A conformal image of the disc, of degree 13 and with twofold symmetry

The region is the image of |z| < 1 under f = z + z³/3 + z⁵/5 + z⁷/7 + z⁹/9 + z¹¹/33 + z¹³/39. Bound the lowest eigenvalue λ of the continuum −∇² with a hard wall.

Bounds are rounded outwards (lower ones down, upper ones up). Gaps and percentages come from the printed bounds.

Here f′ = 1 + z² + z⁴ + z⁶ + z⁸ + z¹⁰/3 + z¹²/3. As (1 − z²)f′ = 1 − 2z¹⁰/3 − z¹⁴/3 has a positive real part, f is close-to-convex and so one-to-one (Kaplan). Pulled back to the disc, with z = r exp(iθ), the problem is −∇²ψ = λ|f′|²ψ. The area is π(1 + 1/3 + 1/5 + 1/7 + 1/9 + 1/99 + 1/117) ≤ 1.80595π, so with j = 2.4048255…, Faber–Krahn gives λ ≥ j²/1.80595 ≥ 3.202. The trial state 1 − r² gives λ ≤ 1/(1/6 + 1/60 + 1/210 + 1/504 + 1/990 + 1/15444 + 1/24570) ≤ 5.231. The torsion function solves −∇²w₁ = |f′|² term by term:

source | term of w₁ | ∫source×w₁/π
1 | (1 − r²)/4 | 0.161772
r⁴ | (1 − r⁶)/36 | 0.029613
r⁸ | (1 − r¹⁰)/100 | 0.012464
r¹² | (1 − r¹⁴)/196 | 0.006898
r¹⁶ | (1 − r¹⁸)/324 | 0.004391
r²⁰/9 | (1 − r²²)/4356 | 0.000338
r²⁴/9 | (1 − r²⁶)/6084 | 0.000249
2r² × cos 2θ | (r² − r⁴)/6 × cos 2θ | 0.024795
2r⁶ × cos 2θ | (r² − r⁸)/30 × cos 2θ | 0.010680
2r¹⁰ × cos 2θ | (r² − r¹²)/70 × cos 2θ | 0.005991
2r¹⁴ × cos 2θ | (r² − r¹⁶)/126 × cos 2θ | 0.003848
2r¹⁸/3 × cos 2θ | (r² − r²⁰)/594 × cos 2θ | 0.000895
2r²²/9 × cos 2θ | (r² − r²⁴)/2574 × cos 2θ | 0.000220
2r⁴ × cos 4θ | (r⁴ − r⁶)/10 × cos 4θ | 0.006666
2r⁸ × cos 4θ | (r⁴ − r¹⁰)/42 × cos 4θ | 0.003737
2r¹² × cos 4θ | (r⁴ − r¹⁴)/90 × cos 4θ | 0.002398
2r¹⁶/3 × cos 4θ | (r⁴ − r¹⁸)/462 × cos 4θ | 0.000557
2r²⁰/3 × cos 4θ | (r⁴ − r²²)/702 × cos 4θ | 0.000411
2r⁶ × cos 6θ | (r⁶ − r⁸)/14 × cos 6θ | 0.002380
2r¹⁰ × cos 6θ | (r⁶ − r¹²)/54 × cos 6θ | 0.001517
2r¹⁴/3 × cos 6θ | (r⁶ − r¹⁶)/330 × cos 6θ | 0.000351
2r¹⁸/3 × cos 6θ | (r⁶ − r²⁰)/546 × cos 6θ | 0.000258
2r⁸ × cos 8θ | (r⁸ − r¹⁰)/18 × cos 8θ | 0.000859
2r¹²/3 × cos 8θ | (r⁸ − r¹⁴)/198 × cos 8θ | 0.000197
2r¹⁶/3 × cos 8θ | (r⁸ − r¹⁸)/390 × cos 8θ | 0.000144
2r¹⁰/3 × cos 10θ | (r¹⁰ − r¹²)/66 × cos 10θ | 0.000066
2r¹⁴/3 × cos 10θ | (r¹⁰ − r¹⁶)/234 × cos 10θ | 0.000048
2r¹²/3 × cos 12θ | (r¹² − r¹⁴)/78 × cos 12θ | 0.000023

The last column adds up to m₁ ≤ 0.28177. The disc with the same torsional rigidity πm₁ has a lower level (Kohler-Jobin), so λ ≥ j²/√(8m₁) ≥ 3.8518. Iterate −∇²wₙ₊₁ = |f′|²wₙ exactly, with mₙ = ∫|f′|²wₙ/π and m₀ = area/π. Then wₙ has the energy m₂ₙ₋₁/m₂ₙ, an upper bound, and the variance m₂ₙ₋₂/m₂ₙ − (m₂ₙ₋₁/m₂ₙ)². From below, Payne–Rayner's (∫ψ)² ≥ (4π/λ)∫ψ² gives λ²ⁿ⁺¹ ≥ 4/m₂ₙ, and Temple can use λ₂ ≥ 6.4, twice Faber–Krahn's bound (Krahn–Szegő).

n | m₂ₙ₋₁ | m₂ₙ | variance | Payne–Rayner | Temple | upper | Temple's gap/upper | time so far
1 | 0.281767 | 0.0578781 | 7.50 | 4.1037 | no bound | 4.869 | – | 8 ms
2 | 0.0122932 | 0.00263265 | 0.18 | 4.3284 | 4.565 | 4.670 | 2.2% | 60 ms
3 | 0.000565393 | 0.000121562 | 0.024 | 4.4189 | 4.637 | 4.6511 | 0.30% | 0.2 s

The best mixtures of the first two, three and four iterates put λ in [4.590, 4.658], [4.6445, 4.6474] and [4.647169, 4.647185]. Against the last upper bound, Faber–Krahn is 31% too low, and Kohler-Jobin 17%.